Inner projections for two particles on a sphere, with softened dipolar repulsion

Two spin-½ fermions on the surface of a sphere in ℝ³ have H = −½(∇₁² + ∇₂²) + V, with V = 50/(1 + r³) along the chord r, for unit radius. E is the second level of symmetry ¹Fᵉ, whose states are functions of r times (ζ₁z₂ − ζ₂z₁)(ζ₁² − ζ₂²), with ζ = x + iy.

Bounds are rounded outwards (lower ones down, upper ones up). Gaps come from the printed numbers.

Write the state as f(r) times the free state with orbital momenta 1 and 3. On f, H = 7 + K + V, and means ⟨…⟩ have the weight r⁵(4 − r²)² on [0, 2]. Here Krᵏ = ¼k(k + 10) rᵏ − k(k + 4) rᵏ⁻², so Kr² = −12 + 6r² and Kr³ = −21r + (39/4)r³. Its levels are 0, 6, 14, 24, 36, … ⟨Krᵏ⟩ = 0 and ⟨r⟩ = 320/231 give ⟨r²⟩ = 2, ⟨r³⟩ = 1280/429, ⟨r⁴⟩ = 32/7, ⟨r⁵⟩ = 1024/143, ⟨r⁶⟩ = 80/7, ⟨r⁷⟩ = 4096/221, ⟨r⁸⟩ = 640/21 and ⟨r⁹⟩ = 16384/323.

Schwarz's inequality gives V ≥ |g⟩⟨g|/⟨g²/V⟩ for any g. Choosing g = (K − ε)f makes this weaker repulsion solvable: it lifts as many of K's levels above ε as the quadratic form G = ⟨fg⟩ + ⟨g²/V⟩ has negative directions. Try f = 1 − (1/2)r², with Kf = 6 − 3r² and 1/V = (1 + r³)/50:
⟨f²⟩ = ⟨1 − r² + (1/4)r⁴⟩ = 1 − 2 + 8/7 = 1/7
⟨(1 + r³)f²⟩ = ⟨1 − r² + r³ + (1/4)r⁴ − r⁵ + (1/4)r⁷⟩ = 2353/3927.
So G = (2353/196350)(ε − 6)² − (1/7)(ε − 6), negative from 6.000 to 17.921. K's next level is 14, so this proves only E − 7 ≥ 14.

At ε = 20.57, two of three levels must be lifted:
f = 1 − 1.3682r² + 0.59675r³
g = −4.1516 − 12.53175r + 19.934674r² − 6.456835r³
⟨fg⟩ ≈ −0.2411
⟨g²/V⟩ ≈ 0.1202;
f = 1 − 2.8853r² + 1.5364r³
g = 14.0536 − 32.2644r + 42.038821r² − 16.623848r³
⟨fg⟩ ≈ −2.1002768
⟨g²/V⟩ ≈ 2.1002647.
G ≈ [[−0.1209, 1.14×10⁻⁶], [1.14×10⁻⁶, −0.0000121]] is negative definite, so E − 7 ≥ 20.57. Bazley's projection on 2, 3, 4, 8 and 16 of K's eigenfunctions gives 14.000, 20.667, 20.77781, 20.77799532 and 20.777995658.

Building f from the first n of 1, r², r³, …, with Rayleigh–Ritz in the same, encloses E − 7. Gaps are relative to V's shift of this level, about 14.8.
n | lower | upper | gap | time
3 | 20.57 | 21.66 | 7.4% | 10 ms
4 | 20.743 | 20.821 | 0.53% | 20 ms
6 | 20.777975 | 20.778005 | 0.00020% | 30 ms
8 | 20.777995611 | 20.777995670 | 4.0×10⁻⁷% | 40 ms
So, with Bazley's lower bound, 27.777995658 ≤ E ≤ 27.777995670.